Ising diamond chain, with J₁, J₂, J₃, J₄, J₅ and h

Each cell of an infinite diamond chain has spins a, b and c, each ±1. A prime marks a spin of the previous cell. The energy is the sum over cells of w = J₁bc + J₂(ab + ac′) + J₃(ac + ab′) + J₄(bb′ + cc′) + J₅aa′b′c′ − h(a + b + c). Bound the least energy per cell, E₀, over all sequences, for (J₁, J₂, J₃, J₄, J₅, h) = (−5, 1, 4, 5, 3, 9), (4, −3, 1, −3, −1, 1) and (3, 4, 4, 3, −2, 1).

A sequence is a walk v → v′ on 8 states, the last cell, and w(x) is the cost of appending x. For any function u, u(v′) − u(v) telescopes, so E₀ ≥ min [w + u(v′) − u(v)] over all steps. Any cycle's mean cost is an upper bound, and the best u reaches the minimum mean cycle.

For (−5, 1, 4, 5, 3, 9), no step is cheaper than appending +++ to −−−, so E₀ ≥ −5 − 10 − 3 − 27 = −45. Let fₖ(v) = min [w + fₖ₋₁(v′)], with f₀ = 0, be the least cost of k steps from v.

v | w(+++) | w(++−) | w(+−+) | w(+−−) | w(−++) | w(−+−) | w(−−+) | w(−−−) | f₁ | f₂ | f₃ | f₄
+++ | −9 | 1 | 7 | −3 | −17 | 9 | 3 | 9 | −17 | −42 | −65 | −84
++− | −27 | 3 | −11 | −1 | −19 | 27 | 1 | 27 | −27 | −44 | −69 | −92
+−+ | −33 | −23 | 3 | −7 | −13 | 13 | 27 | 33 | −33 | −50 | −75 | −98
+−− | −39 | −9 | −3 | 7 | −27 | 19 | 13 | 39 | −39 | −56 | −81 | −104
−++ | −15 | −5 | 1 | −9 | −11 | 15 | 9 | 15 | −15 | −48 | −65 | −90
−+− | −21 | 9 | −5 | 5 | −25 | 21 | −5 | 21 | −25 | −40 | −73 | −90
−−+ | −27 | −17 | 9 | −1 | −19 | 7 | 21 | 27 | −27 | −44 | −69 | −92
−−− | −45 | −15 | −9 | 1 | −21 | 25 | 19 | 45 | −45 | −62 | −87 | −110

Cutting the walk into free pieces of k steps gives E₀ ≥ min fₖ/k = −45, −31, −29, −55/2. Karp's algorithm finds the cycle (+++ −++ +−−), which gives E₀ ≤ −65/3, leaving gaps of 35%, 14%, 11%, 8.8%. Gaps are relative to the full range of the energy per cell, from the minimum to the maximum mean cycle, 200/3. Take u = min [fₖ + (65/3)k] over k = 0 to 4. Then no excess Δ = w + u(v′) − u(v) + 65/3 is negative:

v | u | Δ(+++) | Δ(++−) | Δ(+−+) | Δ(+−−) | Δ(−++) | Δ(−+−) | Δ(−−+) | Δ(−−−)
+++ | 0 | 38/3 | 52/3 | 52/3 | 4/3 | 0 | 68/3 | 58/3 | 22/3
++− | −16/3 | 0 | 74/3 | 14/3 | 26/3 | 10/3 | 46 | 68/3 | 92/3
+−+ | −34/3 | 0 | 14/3 | 74/3 | 26/3 | 46/3 | 38 | 164/3 | 128/3
+−− | −52/3 | 0 | 74/3 | 74/3 | 86/3 | 22/3 | 50 | 140/3 | 164/3
−++ | −14/3 | 34/3 | 16 | 16 | 0 | 32/3 | 100/3 | 30 | 18
−+− | −8 | 26/3 | 100/3 | 40/3 | 52/3 | 0 | 128/3 | 58/3 | 82/3
−−+ | −16/3 | 0 | 14/3 | 74/3 | 26/3 | 10/3 | 26 | 128/3 | 92/3
−−− | −70/3 | 0 | 74/3 | 74/3 | 86/3 | 58/3 | 62 | 176/3 | 200/3

Δ vanishes along +−− → +++ → −++ → +−−, which repeats (+++ −++ +−−), so E₀ = (3J₁ − 2J₂ − 2J₃ − 2J₄ − J₅ − 3h)/3 = −65/3. No other cycle ties. A cheapest fault, …(+++ −++ +−−) +++ +−− (+++ −++ +−−)…, pays 4/3 on +++ → +−−. Now vary J₂ alone. As E₀ is concave, certificates at the crossings and limits (not shown) prove the whole table.

a ground state | E₀ | range
(+++) | 2J₂ − 11 | J₂ ≤ −5
(+++ +−−) | −21 | −5 ≤ J₂ ≤ 0
(+++ −++ +−−) | (−63 − 2J₂)/3 | 0 ≤ J₂ ≤ 9
(−++) | −9 − 2J₂ | J₂ ≥ 9

For (4, −3, 1, −3, −1, 1), no step is cheaper than appending ++− to +++, so E₀ ≥ −4 − 6 − 1 − 1 = −12.

v | w(+++) | w(++−) | w(+−+) | w(+−−) | w(−++) | w(−+−) | w(−−+) | w(−−−) | f₁ | f₂ | f₃ | f₄
+++ | −10 | −12 | −4 | 10 | 2 | 4 | −4 | 14 | −12 | −22 | −34 | −44
++− | 4 | −10 | 10 | 12 | 0 | −10 | −6 | 0 | −10 | −22 | −32 | −44
+−+ | −4 | −6 | −10 | 4 | 8 | 10 | −10 | 8 | −10 | −22 | −32 | −44
+−− | 6 | −8 | 0 | 2 | 10 | 0 | −8 | −2 | −8 | −20 | −30 | −42
−++ | −8 | −10 | −2 | 12 | 0 | 2 | −6 | 12 | −10 | −20 | −32 | −42
−+− | 2 | −12 | 8 | 10 | 2 | −8 | −4 | 2 | −12 | −22 | −34 | −44
−−+ | −6 | −8 | −12 | 2 | 10 | 12 | −8 | 10 | −12 | −22 | −34 | −44
−−− | 8 | −6 | 2 | 4 | 8 | −2 | −10 | −4 | −10 | −22 | −32 | −44

So E₀ ≥ min fₖ/k = −12, −11, −34/3, −11. Karp's algorithm finds the cycle (++− −+−), which gives E₀ ≤ −11, leaving gaps of 4.5%, 0, 1.5%, 0. Gaps are relative to the full range, 22. Take u = min [fₖ + 11k] over k = 0 to 4. Then no excess Δ = w + u(v′) − u(v) + 11 is negative:

v | u | Δ(+++) | Δ(++−) | Δ(+−+) | Δ(+−−) | Δ(−++) | Δ(−+−) | Δ(−−+) | Δ(−−−)
+++ | −1 | 1 | 0 | 8 | 22 | 14 | 15 | 7 | 26
++− | 0 | 14 | 1 | 21 | 23 | 11 | 0 | 4 | 11
+−+ | 0 | 6 | 5 | 1 | 15 | 19 | 20 | 0 | 19
+−− | 0 | 16 | 3 | 11 | 13 | 21 | 10 | 2 | 9
−++ | 0 | 2 | 1 | 9 | 23 | 11 | 12 | 4 | 23
−+− | −1 | 13 | 0 | 20 | 22 | 14 | 3 | 7 | 14
−−+ | −1 | 5 | 4 | 0 | 14 | 22 | 23 | 3 | 22
−−− | 0 | 18 | 5 | 13 | 15 | 19 | 8 | 0 | 7

Δ vanishes along −+− → ++− → −+−, which repeats (++− −+−), so E₀ = 2J₄ + J₅ − J₁ = −11. The only other such cycle, (+−+ −−+), shares no state with it, so there is no residual entropy. Now vary h ≥ 0 alone.

a ground state | E₀ | range
(++− −+−) | −11 | 0 ≤ h ≤ 4/3
(+++) | −7 − 3h | h ≥ 4/3

For (3, 4, 4, 3, −2, 1), no step is cheaper than appending ++− to +−−, so E₀ ≥ −3 − 8 − 2 − 1 = −14.

v | w(+++) | w(++−) | w(+−+) | w(+−−) | w(−++) | w(−+−) | w(−−+) | w(−−−) | f₁ | f₂ | f₃ | f₄
+++ | 20 | 2 | 2 | −4 | −6 | −8 | −8 | 2 | −8 | −20 | −30 | −42
++− | 10 | 4 | −8 | −2 | −8 | 2 | −10 | 12 | −10 | −22 | −32 | −44
+−+ | 10 | −8 | 4 | −2 | −8 | −10 | 2 | 12 | −10 | −22 | −32 | −44
+−− | −8 | −14 | −14 | −8 | −2 | 8 | 8 | 30 | −14 | −24 | −36 | −46
−++ | 24 | 6 | 6 | 0 | −10 | −12 | −12 | −2 | −12 | −24 | −34 | −46
−+− | 6 | 0 | −12 | −6 | −4 | 6 | −6 | 16 | −12 | −22 | −34 | −44
−−+ | 6 | −12 | 0 | −6 | −4 | −6 | 6 | 16 | −12 | −22 | −34 | −44
−−− | −4 | −10 | −10 | −4 | −6 | 4 | 4 | 26 | −10 | −20 | −32 | −42

So E₀ ≥ min fₖ/k = −14, −12, −12, −23/2. Karp's algorithm finds the cycle (++− −−+), which gives E₀ ≤ −11, leaving gaps of 8.1%, 2.7%, 2.7%, 1.4%. Gaps are relative to the full range, 37. Take u = min [fₖ + 11k] over k = 0 to 4. Then no excess Δ = w + u(v′) − u(v) + 11 is negative:

v | u | Δ(+++) | Δ(++−) | Δ(+−+) | Δ(+−−) | Δ(−++) | Δ(−+−) | Δ(−−+) | Δ(−−−)
+++ | 0 | 31 | 13 | 13 | 4 | 3 | 2 | 2 | 13
++− | 0 | 21 | 15 | 3 | 6 | 1 | 12 | 0 | 23
+−+ | 0 | 21 | 3 | 15 | 6 | 1 | 0 | 12 | 23
+−− | −3 | 6 | 0 | 0 | 3 | 10 | 21 | 21 | 44
−++ | −2 | 37 | 19 | 19 | 10 | 1 | 0 | 0 | 11
−+− | −1 | 18 | 12 | 0 | 3 | 6 | 17 | 5 | 28
−−+ | −1 | 18 | 0 | 12 | 3 | 6 | 5 | 17 | 28
−−− | 0 | 7 | 1 | 1 | 4 | 3 | 14 | 14 | 37

Δ vanishes along −−+ → ++− → −−+, which repeats (++− −−+), so E₀ = 2J₂ + J₅ − J₁ − 2J₃ − 2J₄ = −11. The only other such cycle, (+−+ −+−), shares no state with it, so there is no residual entropy. Now vary h ≥ 0 alone.

a ground state | E₀ | range
(++− −−+) | −11 | 0 ≤ h ≤ 2
(−++) | −9 − h | 2 ≤ h ≤ 16
(+++) | 23 − 3h | h ≥ 16